Sharing out the kinetic energy in LiH₃⁵⁺ as a trigonal pyramid

Nuclei 1–3 (charge 1) are at height z = 0, 0.72 from the z axis, at azimuths 0°, 120° and 240°; nucleus 4 (charge 3) is at (0,0,0.96). They are held fixed. An electron in ℝ³, at distances r₁, …, r₄ from them, has H = −½Δ − 1/r₁ − 1/r₂ − 1/r₃ − 3/r₄ in atomic units. How well do fragments of fewer than 4 nuclei bound its ground energy E from below?

Bounds are rounded outwards (lower ones down, upper ones up). Gaps, and the percentages of them closed, come from the printed bounds.

The point group C₃v makes the sites within {1–3} equivalent. The distances are
site | to 1 | to 2 | to 3 | to 4
1 | 0 | 1.25 | 1.25 | 1.2
4 | 1.2 | 1.2 | 1.2 | 0

If H is an average of Hamiltonians with charges on fewer sites, E is at least the average of their ground energies, since H's ground state is a trial state for each of these fragments. If each fragment's weight is shared among its images under C₃v, it's enough to match the total charges 3 on {1–3} and 3 on {4}. Single atoms do best with charge 6 each and the weights 1/2 and 1/2, which gives E ≥ −18. For more sites, a search with linear programs picks weights, and charges in steps of 0.5. Pairs are certified in spheroidal coordinates, larger fragments by Birman–Schwinger.

With nearest-neighbour pairs:
−½Δ − 3/r₁ − 3/r₄ (sites 1.2 apart) ≥ −7.520, weight 1
Its images average to H, so E ≥ −7.520.

With all pairs allowed, the search finds nothing better than −7.520.

With triples:
−½Δ − 1.5/r₁ − 1.5/r₂ − 3/r₄ (sites 1.25, 1.2, 1.2 apart) ≥ −7.112, weight 1
Its images average to H, so E ≥ −7.112.

All 4 nuclei together, with 16 Sturmian shells each, give −7.082 ≤ E ≤ −7.062 in 2.7 s. Gaps are measured from −7.062.
fragments | site sets tried | lower | gap/(−E) | previous gap closed | added time
atoms | 2 | −18 | 155% | – | –
nearest-neighbour pairs | 1 | −7.520 | 6.5% | 96% | 90 ms
all pairs | 2 | −7.520 | 6.5% | 0% | 80 ms
triples | 2 | −7.112 | 0.71% | 89% | 4.3 s
About 14% of the last gap is slack in the fragments' own floors, judging by uncertified energies.

By weight, the chosen pairs are 1.20 apart, against 1.23 over all 6 pairs. Searching again without one pair and its equivalents takes −7.520 to −11.436 for {1,4}. The pair bound lets each fragment choose its own state, with these uncertified moments:
state | ⟨−½Δ⟩ | ⟨1/r⟩ at 1–3 | ⟨1/r⟩ at 4
{1,4}, charges 3, 3 | 4.01 | 1.92 | 1.92
all 4 | 4.4 | 0.891 | 2.92

The nuclei repel by at least 9.905, so the −7.520 from nearest-neighbour pairs, unlike the atoms' bound, puts this geometry above −4.5, the energy of Li²⁺ and 3 distant bare nuclei.